Vibrational levels v = 0 to 8 of ¹⁰B³⁵Cl

The ¹Σ⁺ state of ¹⁰B³⁵Cl, not rotating, is modelled in cm⁻¹ on the whole line by

H = −5.544 d²/dx² + V, V = 34320y² − 2700y³ + 3900y⁴ − 700y⁵, y = 1 − e⁻ˣ < 1.

Here x = 1.6(r − 1.725) for a bond length r in Å, and the reduced mass 7.7841 u gives the kinetic coefficient K = 5.544. V was fitted to CCSD(T)/def2-TZVPP energies from 1.49 to 2.15 Å (rms error 10 cm⁻¹ about its unrounded minimum) and made to keep a single well outside that range; the rounded numbers define H.

Enclose the eigenvalues E₀ < … < E₈. Could a single Morse curve have these 9 levels? All claims are about this model, not about experiment.

Bounds, including derived ones and any figure marked "at least", are rounded outwards (lower ones down, upper ones up). Unless stated otherwise, widths and differences come from the printed numbers.

A lower bound on E₈ from a trial function needs one on E₉ first. The Morse curve M = 34300(y − 0.003)² − 20 lies under V, since V − M ≈ 19.69 + 205.8y + 20y² − 2700y³ + 3900y⁴ − 700y⁵ is never negative for y ≤ 1 (Sturm's theorem). Its levels, 869.5285(v + ½) − 5.544(v + ½)² − 20, are lower bounds by the min–max principle: E₀ ≥ 413.3, E₁ ≥ 1271.8, E₂ ≥ 2119.1, E₃ ≥ 2955.4, E₄ ≥ 3780.6, E₅ ≥ 4594.7, E₆ ≥ 5397.7, E₇ ≥ 6189.6, E₈ ≥ 6970.4 and E₉ ≥ 7740.1.

As trial functions take φ_v = exp(−(78.4 − v)x − 79.3e⁻ˣ) L_v^(156.8 − 2v)(158.6e⁻ˣ), with L a Laguerre polynomial. They are the eigenfunctions of a Morse curve close to 34863(y − 0.00504)², and their mean energies ε and variances σ² are rational. Kato's inequalities, ε − σ²/(β − ε) ≤ E_v ≤ ε + σ²/(ε − α) for E_(v−1) ≤ α < ε < β ≤ E_(v+1), pass each level's best bound so far to its neighbour. Going down, the first step is 7030.155 − 2858.4/(7740.1 − 7030.155) for E₈. Going up from E₀ ≤ 435.79, the first step is 1297.151 + 1312.8/861.361 for E₁.

v | ε | σ² | lower | upper
0 | 435.782 | 566.9 | 435.12 | 435.79
1 | 1297.151 | 1312.8 | 1295.60 | 1298.68
2 | 2147.979 | 1531.0 | 2146.15 | 2149.79
3 | 2988.240 | 1439.2 | 2986.50 | 2989.96
4 | 3817.908 | 1239.8 | 3816.39 | 3819.41
5 | 4636.958 | 1119.3 | 4635.57 | 4638.33
6 | 5445.365 | 1248.6 | 5443.79 | 5446.92
7 | 6243.105 | 1782.2 | 6240.82 | 6245.35
8 | 7030.155 | 2858.4 | 7026.12 | 7033.80

Lehmann's method uses all functions at once: if (H − λ)(H − 7740.1) is negative on a j-dimensional space, at least j levels lie between λ and 7740.1, and as at most 9 lie below that, E_(9−j) > λ. Take exp(−(70.4 + k)x − 79.3e⁻ˣ) for k = 0, …, N − 1, which span φ₀ to φ₈ at N = 9. With Ritz values from above, the widths for some of the levels, in parts per million of the fundamental (861.7 cm⁻¹), are as follows. The first row is the table above, and the others are taken before rounding. Only the first row's time includes optimizing the exponents.

functions | E₀ | E₁ | E₄ | E₆ | E₇ | E₈ | time
one each | 780 | 3600 | 3500 | 3600 | 5300 | 8900 | 800 ms
N = 9 | <0.001 | 0.0062 | 31 | 450 | 1100 | 3900 | 8 ms
N = 13 | <0.001 | <0.001 | <0.001 | 0.12 | 0.82 | 5.4 | 10 ms
N = 17 | <0.001 | <0.001 | <0.001 | <0.001 | <0.001 | <0.001 | 20 ms

For v = 3, 4 and 5, ε is provably below E_v (by up to 0.14), so the mean alone would have been a false upper bound. The best of these enclosures for ¹⁰B³⁵Cl, rounded outwards, are:

v | E_v | E_v − 2E_(v−1) + E_(v−2)
0 | [435.15021, 435.15022] | –
1 | [1296.89694, 1296.89695] | –
2 | [2147.97640, 2147.97641] | [−10.66729, −10.66725]
3 | [2988.36816, 2988.36817] | [−10.68772, −10.68768]
4 | [3818.05270, 3818.05271] | [−10.70724, −10.70720]
5 | [4637.01131, 4637.01132] | [−10.72595, −10.72591]
6 | [5445.22607, 5445.22608] | [−10.74387, −10.74383]
7 | [6242.67986, 6242.67987] | [−10.76099, −10.76095]
8 | [7029.35626, 7029.35627] | [−10.77741, −10.77737]

A Morse spectrum has equal second differences, so these levels are not one. Extrapolating it from the lowest three gives 28E₂ − 48E₁ + 21E₀ for v = 8. That lies in [7030.44001, 7030.44098], and is too high by at least 1.0 cm⁻¹.

Gaps and ratios use the printed bounds unless stated. Intermediate decimals and uncertified values are each rounded from full precision.